Proving Temple's hypothesis for ¹A₁, ³A₁ and ³E in HeH₃³⁺ (right-angled pyramid, R = 1.5 bohr)

Two electrons move in the continuum around fixed nuclei: H(1), H(2) and H(3) are each a distance R from He, in three perpendicular directions, where R = 1.5. In atomic units Ĥ = h₁ + h₂ + 1/r₁₂, with h = −∇²/2 − 2/r_He − 1/r_H(1) − 1/r_H(2) − 1/r_H(3). Energies omit the nuclear repulsion, 3·2/1.5 + 3·1/2.121 ≈ 5.414. The point group is C3v, with He at (0, 0, −0.52), H(1) at (1.22, 0, 0.35), H(2) at (−0.61, 1.06, 0.35) and H(3) at (−0.61, −1.06, 0.35). In each of the sectors ¹A₁ (totally symmetric), ³A₁ and ³E (transforming like x), the levels are E₀ ≤ E₁ ≤ …, with each multiplet counted once. How much repulsion must a bound on E₁ keep for Temple's inequality to bound E₀?

Bounds are rounded outwards (lower ones and ρ down, upper ones up). Gaps and widths come from the printed numbers, and the gaps are rounded up.

For a normalized ψ of K symmetrized correlated Gaussians, λ = ⟨Ĥ⟩ is an upper bound and r = (Ĥ − λ)ψ is the residual. If λ < ρ ≤ E₁, then (Ĥ − E₀)(Ĥ − ρ) ≥ 0, which gives Temple's E₀ ≥ λ − ‖r‖²/(ρ − λ). Even with half its kinetic energy, h is certified to stay above −6.4. So with T the electrons' kinetic energy and any s > 0, Ĥ + c ≥ (T + s)/2 for c = 12.8 + s/2. Dividing the product by Ĥ + c discounts the residual's short wavelengths, and gives the weighted bound E₀ ≥ λ − μ(ρ + c)/(ρ − λ) for a certified μ ≥ 2⟨r|(T + s)⁻¹|r⟩. Both norms are rounded up far enough to cover the rounding of λ.

The states of h below −0.63 are counted by the eigenvalues above 1 of its Birman–Schwinger kernel. Expanding that in 2024 Sturmians, with a bound on the rest, shows that eigenvalue number 30 is at most 0.954, so there are only 29: 10×a₁ + 9×e + a₂. Gaussian orbitals |i⟩ approximate those, and 3×a₁ + 2×e more, marked °, allow for correlation. Bounds on their residuals prove h ≥ Σ eᵢ|i⟩⟨i| − 0.63(1 − P), where P projects on all 36. These are the main ones used below, with their radius about the centre of charge, their mean inverse distance from each kind of centre (which shows where they sit) and their e:

orbital | √⟨r²⟩ | ⟨1/r_He⟩ | ⟨1/r_H(1)⟩ | e
1a₁ | 0.930 | 1.95 | 0.71 | −4.053
2a₁ | 1.52 | 0.96 | 0.73 | −2.409
1e | 1.59 | 0.72 | 0.77 | −2.366
3a₁ | 2.24 | 0.71 | 0.48 | −1.712
2e | 2.3 | 0.53 | 0.54 | −1.399
4a₁ | 2.6 | 0.48 | 0.47 | −1.304
3e | 2.5 | 0.49 | 0.46 | −1.281
5a₁ | 3.2 | 0.46 | 0.37 | −1.141
4e | 3.4 | 0.39 | 0.38 | −1.121
6a₁ | 4.2 | 0.38 | 0.30 | −0.926
7e | 4.3 | 0.29 | 0.29 | −0.759
10a₁ | 5.6 | 0.27 | 0.23 | −0.673
11a₁° | 2.8 | 1.05 | 0.60 | −0.452
10e° | 3.0 | 0.62 | 0.65 | −0.274
13a₁° | 2.3 | 1.88 | 0.68 | −0.075

Without repulsion a configuration has its bare energy, the sum of its e. A state with an electron outside P is only known to lie above −4.053 − 0.63 = −4.683, a ceiling on every bound from these orbitals. Bazley's projection restores part of the repulsion: by Cauchy–Schwarz, 1/r₁₂ is at least the operator that is (Q r₁₂ Q)⁻¹ on a set Q of configurations and 0 elsewhere, so that replacement lowers every level. A bound is set either by an eigenvalue of the matrix inside Q or by something left outside. Q starts from the lowest two configurations. Each later step adds the lowest one outside if that holds the bound down, and otherwise the one that gains most at that step. The first few give a certificate: with their bare energies D on a diagonal and a rounded matrix M ≥ Q r₁₂ Q, completing squares in D + M⁻¹ − x leaves as many negative ones as there are eigenvalues below x. That is done with the exact M⁻¹ and shown rounded, without terms under 0.0005, and rounding M and x can leave it a little below the table's row for the same configurations. The conclusions use each table's last row, and not these short certificates. Each table also shows how far below λ the two bounds on E₀ fall with that ρ, rounded up.

¹A₁ has 13·14/2 (a₁⊗a₁) + 11·12/2 (e⊗e) + 1·2/2 (a₂⊗a₂) = 158 configurations. With K = 128 (73 s), λ = −7.0068765, ‖r‖² = 0.0784, s = 2, c = 13.8 and μ = 4.56×10⁻⁶.

added to Q | its bare energy | ρ set by | ρ | ρ − λ | Temple gap | weighted gap
nothing |  | 1a₁ 2a₁ | −6.462 | 0.5448765 | 0.144 | 0.0000615
(1a₁)² | −4.053 − 4.053 = −8.106 | 1a₁ 2a₁ | −6.462 | 0.5448765 | 0.144 | 0.0000615
1a₁ 2a₁ | −4.053 − 2.409 = −6.462 | Q's matrix | −5.782 | 1.2248765 | 0.0641 | 0.0000299
1a₁ 5a₁ | −4.053 − 1.141 = −5.194 | Q's matrix | −5.766 | 1.2408765 | 0.0632 | 0.0000296
1a₁ 13a₁° | −4.053 − 0.075 = −4.128 | 1a₁ 3a₁ | −5.765 | 1.2418765 | 0.0632 | 0.0000296
1a₁ 3a₁ | −4.053 − 1.712 = −5.765 | Q's matrix | −5.751 | 1.2558765 | 0.0625 | 0.0000293
1a₁ 10a₁ | −4.053 − 0.673 = −4.726 | Q's matrix | −5.742 | 1.2648765 | 0.0620 | 0.0000291
all 158 |  | Q's matrix | −5.691 | 1.3158765 | 0.0596 | 0.0000282

Dropping the repulsion already gives ρ > λ. For the first three, with x = −5.767:

rows of M | rows of M⁻¹, to four decimals | diagonal of D + M⁻¹ − x
1.098  −0.266  −0.064 | 0.9544  0.1707  0.0400 | −1.3846
−0.266  1.576  −0.377 | 0.1707  0.6838  0.0857 | −0.0112
−0.064  −0.377  3.134 | 0.0400  0.0857  0.3302 | 0.9032

The quadratic form is about −1.385(v₁ − 0.123v₂ − 0.029v₃)² + 0.904(v₃ + 0.100v₂)² + 0.0008v₂². Outside Q nothing is below 1a₁ 3a₁ at −5.765, so E₁ ≥ −5.767, against the table's −5.766.

³A₁ has 13·12/2 (a₁⊗a₁) + 11·10/2 (e⊗e) = 133 configurations. With K = 128 (73 s), λ = −5.861013, ‖r‖² = 0.123, s = 2, c = 13.8 and μ = 1.42×10⁻⁵.

added to Q | its bare energy | ρ set by | ρ | ρ − λ | Temple gap | weighted gap
nothing |  | 1a₁ 3a₁ | −5.765 | 0.096013 | 1.29 | 0.001189
1a₁ 2a₁ | −4.053 − 2.409 = −6.462 | 1a₁ 3a₁ | −5.765 | 0.096013 | 1.29 | 0.001189
1a₁ 3a₁ | −4.053 − 1.712 = −5.765 | 1a₁ 4a₁ | −5.357 | 0.504013 | 0.245 | 0.000238
1a₁ 4a₁ | −4.053 − 1.304 = −5.357 | Q's matrix | −5.303 | 0.558013 | 0.221 | 0.000217
1a₁ 6a₁ | −4.053 − 0.926 = −4.979 | Q's matrix | −5.293 | 0.568013 | 0.217 | 0.000213
1a₁ 11a₁° | −4.053 − 0.452 = −4.505 | Q's matrix | −5.284 | 0.577013 | 0.214 | 0.000210
2a₁ 3a₁ | −2.409 − 1.712 = −4.121 | Q's matrix | −5.282 | 0.579013 | 0.213 | 0.000209
all 133 |  | Q's matrix | −5.269 | 0.592013 | 0.208 | 0.000205

Dropping the repulsion already gives ρ > λ. For the first three, with x = −5.304:

rows of M | rows of M⁻¹, to four decimals | diagonal of D + M⁻¹ − x
1.840  −0.084  −0.227 | 0.5502  0.0207  0.0467 | −0.6078
−0.084  2.171  0.025 | 0.0207  0.4614  −0.0026 | 0.0004
−0.227  0.025  2.662 | 0.0467  −0.0026  0.3797 | 0.3267

The quadratic form is about −0.608(v₁ − 0.034v₂ − 0.077v₃)² + 0.330(v₃ − 0.003v₂)² + 0.0012v₂². Outside Q nothing is below 1a₁ 5a₁ at −5.194, so E₁ ≥ −5.304, against the table's −5.303.

³E has 13·11 (a₁⊗e) + 11·10/2 (e⊗e) + 11·1 (e⊗a₂) = 209 configurations. With K = 128 (71 s), λ = −5.822994, ‖r‖² = 0.126, s = 2, c = 13.8 and μ = 2.17×10⁻⁵.

added to Q | its bare energy | ρ set by | ρ | ρ − λ | Temple gap | weighted gap
nothing |  | 1a₁ 2e | −5.452 | 0.370994 | 0.340 | 0.000489
1a₁ 1e | −4.053 − 2.366 = −6.419 | 1a₁ 2e | −5.452 | 0.370994 | 0.340 | 0.000489
1a₁ 2e | −4.053 − 1.399 = −5.452 | 1a₁ 3e | −5.334 | 0.488994 | 0.258 | 0.000376
1a₁ 3e | −4.053 − 1.281 = −5.334 | 1a₁ 4e | −5.174 | 0.648994 | 0.195 | 0.000289
1a₁ 4e | −4.053 − 1.121 = −5.174 | Q's matrix | −5.020 | 0.802994 | 0.157 | 0.000238
1a₁ 10e° | −4.053 − 0.274 = −4.327 | Q's matrix | −5.016 | 0.806994 | 0.157 | 0.000237
1a₁ 7e | −4.053 − 0.759 = −4.812 | Q's matrix | −5.012 | 0.810994 | 0.156 | 0.000236
all 209 |  | Q's matrix | −4.997 | 0.825994 | 0.153 | 0.000232

Dropping the repulsion already gives ρ > λ. For the first three, with x = −5.021:

rows of M | rows of M⁻¹, to four decimals | diagonal of D + M⁻¹ − x
1.859  −0.046  −0.113 | 0.5397  0.0114  0.0243 | −0.8583
−0.046  2.309  −0.058 | 0.0114  0.4336  0.0104 | 0.0026
−0.113  −0.058  2.534 | 0.0243  0.0104  0.3960 | 0.0830

The quadratic form is about −0.858(v₁ − 0.013v₂ − 0.028v₃)² + 0.0836(v₃ + 0.129v₂)² + 0.0013v₂². Outside Q nothing is below 1a₁ 4e at −5.174, so E₁ ≥ −5.174.

Below, E₀ is enclosed by λ and the smallest gap. Separate Ritz calculations bound E₁ from above. The width of E₀'s enclosure is given relative to the ionization energy (the ion's ground energy, from a separate trial function, less this level's upper bound: −4.052 + 7.006 = 2.954 for ¹A₁, −4.052 + 5.861 = 1.809 for ³A₁, −4.052 + 5.822 = 1.770 for ³E).

sector | leading configurations of E₀ → E₁ (uncertified) | E₀ | width | E₁ | E₁ − E₀
¹A₁ | (1a₁)² (94%) → 1a₁ 2a₁ (89%) | [−7.0069047, −7.0068765] | 0.00095% | [−5.691, −5.637] | [1.315, 1.370]
³A₁ | 1a₁ 2a₁ (98%) → 1a₁ 3a₁ (96%) | [−5.861218, −5.861013] | 0.011% | [−5.269, −5.254] | [0.592, 0.608]
³E | 1a₁ 1e (98%) → 1a₁ 2e (91%) | [−5.823226, −5.822994] | 0.013% | [−4.997, −4.979] | [0.825, 0.845]

The second Ritz value of ψ's Gaussians, −5.597 in ¹A₁, −5.244 in ³A₁ and −4.855 in ³E, is above E₁ and would be a false ρ. The lowest triplet is ³A₁, as the same methods give ³E ≥ −5.823226 and at least −4.683 in every other sector.